Three strictly correlated electrons in a row of two model atoms

On a continuous line, the density ρ is a sum of normalized peaks, with weights 1.5 for exp(−|x|) and 1.5 for exp(−1.5|x − 3|). Pairs at distance d repel with w = 1/d. V is the least mean repulsion of any plan, a joint distribution of the three positions with density ρ.

Bounds on the repulsion are rounded outwards (lower ones down, upper ones up), but the terms of a sum to the nearest. Gaps come from the printed numbers.

Let N(x) be the mean number to the left of x. For falling, convex w, Seidl's plan is optimal (Colombo, De Pascale and Di Marino): draw t uniformly from (0, 1), and put the electrons where N(x) = t, t + 1 and t + 2. It keeps the count in every interval as steady as whole numbers allow. Here the electrons' territories meet at x = 0.38 and 2.79.

To bound its energy, cut t into K equal slices. Since w is convex, a pair's mean repulsion in a slice is at least w at its mean distance (Jensen), and at most the chord of w there, drawn across all distances that the positions' ranges allow (w at the least, if they are unbounded). For K = 5, with the chords from unrounded positions:
t | ranges of the positions | mean positions | repulsion ≥ | ≤
0 to 0.2 | −∞ to −1.33, 0.38 to 0.82, 2.79 to 2.99 | −2.33, 0.59, 2.89 | 0.3425 + 0.1916 + 0.4348 ≥ 0.968 | 1.273
0.2 to 0.4 | −1.33 to −0.64, 0.82 to 1.46, 2.99 to 3.18 | −0.942, 1.128, 3.082 | 0.4831 + 0.2485 + 0.5118 ≥ 1.243 | 1.323
0.4 to 0.6 | −0.64 to −0.23, 1.46 to 2.09, 3.18 to 3.46 | −0.421, 1.792, 3.313 | 0.4519 + 0.2678 + 0.6575 ≥ 1.377 | 1.468
0.6 to 0.8 | −0.23 to 0.06, 2.09 to 2.51, 3.46 to 3.93 | −0.083, 2.319, 3.669 | 0.4163 + 0.2665 + 0.7407 ≥ 1.423 | 1.520
0.8 to 1 | 0.06 to 0.38, 2.51 to 2.79, 3.93 to ∞ | 0.208, 2.659, 4.623 | 0.4080 + 0.2265 + 0.5092 ≥ 1.143 | 1.571

Averaging over the slices, with the last upper bound standing for V in gap/V:
K | V ≥ | V ≤ | gap/V | time
1 | 1.20 | no bound | – | 0.01 s
2 | 1.20 | 2.50 | 104% | <0.01 s
5 | 1.2308 | 1.4310 | 16% | 0.01 s
20 | 1.2443 | 1.2632 | 1.5% | 0.05 s
100 | 1.24619 | 1.24785 | 0.13% | 0.2 s
500 | 1.246365 | 1.246551 | 0.015% | 1 s

The dual certificate is the Kantorovich potential u, whose slope at x is the leftward force from the other electrons when one is at x. With u(−∞) = 0, uncertified and from unrounded positions:
x | ρ | N(x) | the others | u′ | u
−4 | 0.014 | 0.014 | 0.4, 2.8 | 0.07 | 0.38
−3 | 0.037 | 0.037 | 0.4, 2.8 | 0.11 | 0.47
−2 | 0.10 | 0.102 | 0.6, 2.9 | 0.19 | 0.61
−1 | 0.28 | 0.278 | 1.0, 3.1 | 0.30 | 0.86
0 | 0.76 | 0.758 | 2.4, 3.8 | 0.24 | 1.14
1 | 0.33 | 1.261 | −1.1, 3.0 | 0.004 | 1.25
2 | 0.35 | 1.566 | −0.3, 3.4 | 0.32 | 1.38
3 | 1.2 | 2.213 | −1.3, 0.9 | −0.27 | 1.57
4 | 0.26 | 2.819 | 0.1, 2.5 | −0.54 | 1.03
5 | 0.061 | 2.958 | 0.3, 2.7 | −0.24 | 0.66
6 | 0.014 | 2.990 | 0.4, 2.8 | −0.13 | 0.49

Moving the peaks, with their shapes fixed (K = 200):
centres | V ≥ | V ≤
0, 1.5 | 1.84458 | 1.84533
0, 2.25 | 1.49137 | 1.49206
0, 4.5 | 0.96651 | 0.96708
0, 6 | 0.82772 | 0.82827